What does it cost to align the spins of Tl⁶²⁺?

Tl⁶²⁺ (potassium-like thallium) has 19 electrons and a fixed nucleus, with H = Σᵢ(−½∇ᵢ² − 81/rᵢ) + W (continuum, nonrelativistic, atomic units), where W sums 1/rᵢⱼ over 171 pairs. Bound the lowest energy E(S) at total spin S = 1/2, 3/2, 7/2, 9/2, 11/2, 15/2, 17/2 and 19/2, and compare it with the ground state's, E₀.

Bounds, including those on the percentage cost of full polarization, are rounded outwards (lower ones down, upper ones up). Gaps and percentages come from the printed numbers.

The Hartree–Fock determinant [Ar] 3d ²D gives E₀ ≤ −14880. A multiplet of spin S or more has a component with 19/2 + S electrons up and 19/2 − S down, which fill levels separately. Without W, shell n holds n² of each at −3280.5/n²:

S | up, by shell | down, by shell | Σ 1/(2n²) | E(S) ≥
1/2 | 1 + 4 + 5 | 1 + 4 + 4 | 5/2 | −16403
3/2 | 1 + 4 + 6 | 1 + 4 + 3 | 5/2 | −16403
7/2 | 1 + 4 + 8 | 1 + 4 + 1 | 5/2 | −16403
9/2 | 1 + 4 + 9 | 1 + 4 | 5/2 | −16403
11/2 | 1 + 4 + 9 + 1 | 1 + 3 | 77/32 | −15788
15/2 | 1 + 4 + 9 + 3 | 1 + 1 | 71/32 | −14558
17/2 | 1 + 4 + 9 + 4 | 1 | 17/8 | −13943
19/2 | 1 + 4 + 9 + 5 | 0 | 53/32 | −10867

This already excludes S ≥ 15/2 for the ground state. Smearing the 19 electrons to Gaussians of width s lowers their repulsion, and their difference from a screening charge (charges q shaped like exp(−r²/a²)) has a positive Coulomb energy. Dropping that square gives Onsager's inequality W ≥ Σᵢu(rᵢ) − D, with u(r) = maxₛ[Σq erf(r/√(a² + s²))/r − 1/(√(2π)s)] and D = ΣΣqq′/√(π(a² + a′²)). That leaves independent electrons, whose lowest levels we add up. In −½∇² − 81/r + u with no condition on the spin, (q, a) = (1.9, 0.019), (6.8, 0.054), (10.3, 0.16) gives D ≤ 1541.68 and, per electron, the lower bounds 1s² −3030.25, 2s² −653.22, 2p⁶ −638.53, 3s² −261.96, 3p⁶ −255.96, 3d −246.04, so E₀ ≥ −13503.84 − 1541.68 ≥ −15046.

Refitting the screening for each S, and taking a determinant of that spin, brackets each excitation energy:

S | determinant | E(S) ≤ | E(S) ≥ | E(S) − E₀
1/2 | [Ar] 3d | −14880 | −15046 | 0 to 166
3/2 | [Ne] 3s² 3p⁵ 3d² | −14870 | −15036 | 0 to 176
7/2 | [Ne] 3s² 3p³ 3d⁴ | −14852 | −15015 | 0 to 194
9/2 | [Ne] 3s 3p³ 3d⁵ | −14838 | −14999 | 0 to 208
11/2 | 1s² 2s² 2p⁵ 3s 3p³ 3d⁵ 4s | −14350 | −14498 | 382 to 696
15/2 | 1s² 2s² 2p³ 3s 3p³ 3d⁵ 4s 4p² | −13347 | −13470 | 1410 to 1699
17/2 | 1s² 2s 2p³ 3s 3p³ 3d⁵ 4s 4p³ | −12825 | −12935 | 1945 to 2221
19/2 | 1s 2s 2p³ 3s 3p³ 3d⁵ 4s 4p³ 4d | −9897 | −9976 | 4904 to 5149

Here are the certificates for four of these rows. For S = 9/2, (q, a) = (1.9, 0.019), (7.2, 0.058), (9.9, 0.15) and D ≤ 1586.46 (the unrounded sum of self-energies near 75.8, 357, 261 and cross terms near 253, 140, 500). For S = 11/2, (q, a) = (1.8, 0.019), (5.8, 0.055), (9.9, 0.14), (1.5, 0.33) and D ≤ 1454.87 (the unrounded sum of self-energies near 68.0, 244, 279, 2.72 and cross terms near 202, 142, 9.22, 431, 29.3, 46.7). For S = 17/2, (q, a) = (1.6, 0.019), (2.8, 0.047), (8.3, 0.12), (6.2, 0.28) and D ≤ 1130.12 (the unrounded sum of self-energies near 53.8, 66.5, 229, 54.8 and cross terms near 99.7, 123, 39.9, 203, 69.0, 191). For S = 19/2, (q, a) = (1.4, 0.027), (4.2, 0.068), (8.2, 0.15), (5.2, 0.31) and D ≤ 1001.48 (the unrounded sum of self-energies near 29.0, 103, 179, 34.8 and cross terms near 90.7, 85.0, 26.4, 236, 77.6, 140). Lower bounds on the filled levels:

subshell | S = 9/2 | S = 11/2 | S = 17/2 | S = 19/2
1s | 1↑ 1↓ −3029.12 | 1↑ 1↓ −3043.19 | 1↑ 1↓ −3082.49 | 1↑ −3113.60
2s | 1↑ 1↓ −649.85 | 1↑ 1↓ −657.99 | 1↑ −680.78 | 1↑ −690.57
2p | 3↑ 3↓ −635.29 | 3↑ 2↓ −644.53 | 3↑ −670.47 | 3↑ −682.67
3s | 1↑ −260.46 | 1↑ −263.73 | 1↑ −272.90 | 1↑ −275.83
3p | 3↑ −254.32 | 3↑ −257.94 | 3↑ −268.14 | 3↑ −271.63
3d | 5↑ −243.74 | 5↑ −247.95 | 5↑ −259.95 | 5↑ −263.54
4s | empty | 1↑ −140.71 | 1↑ −144.26 | 1↑ −145.23
4p | empty | empty | 3↑ −141.96 | 3↑ −143.11
4d | empty | empty | empty | 1↑ −139.21

So E(9/2) ≥ −13411.80 − 1586.46 ≥ −14999, E(11/2) ≥ −13043.02 − 1454.87 ≥ −14498, E(17/2) ≥ −11804.38 − 1130.12 ≥ −12935 and E(19/2) ≥ −8974.37 − 1001.48 ≥ −9976. As −14498 > −14880, every ground state of Tl⁶²⁺ has S ≤ 9/2. S = 9/2 is not excluded: its determinant is 42 above the best one, but its gap is 161. Between neighbouring rows the bounds prove E(9/2) < E(11/2), E(11/2) < E(15/2), E(15/2) < E(17/2) and E(17/2) < E(19/2).

Each gap, split by evaluating the steps in the determinant, against its exchange energy X (uncertified):

S | gap | smearing loss | dropped square | the rest | X | gap/X
1/2 | 166 | 75 | 89 | 2 | 184 | 0.90
3/2 | 166 | 75 | 89 | 2 | 185 | 0.90
7/2 | 163 | 73 | 88 | 2 | 189 | 0.86
9/2 | 161 | 71 | 87 | 3 | 193 | 0.83
11/2 | 148 | 66 | 81 | 1 | 184 | 0.80
15/2 | 123 | 54 | 67 | 2 | 170 | 0.72
17/2 | 110 | 48 | 60 | 2 | 168 | 0.65
19/2 | 79 | 30 | 48 | 1 | 148 | 0.53

From S = 1/2 to 19/2 the antiparallel pairs, which no Fermi hole keeps apart, go from 90 to 0, and the smearing loss from 41% to 20% of X. Full polarization costs between 32.9% and 34.3% of the total binding energy.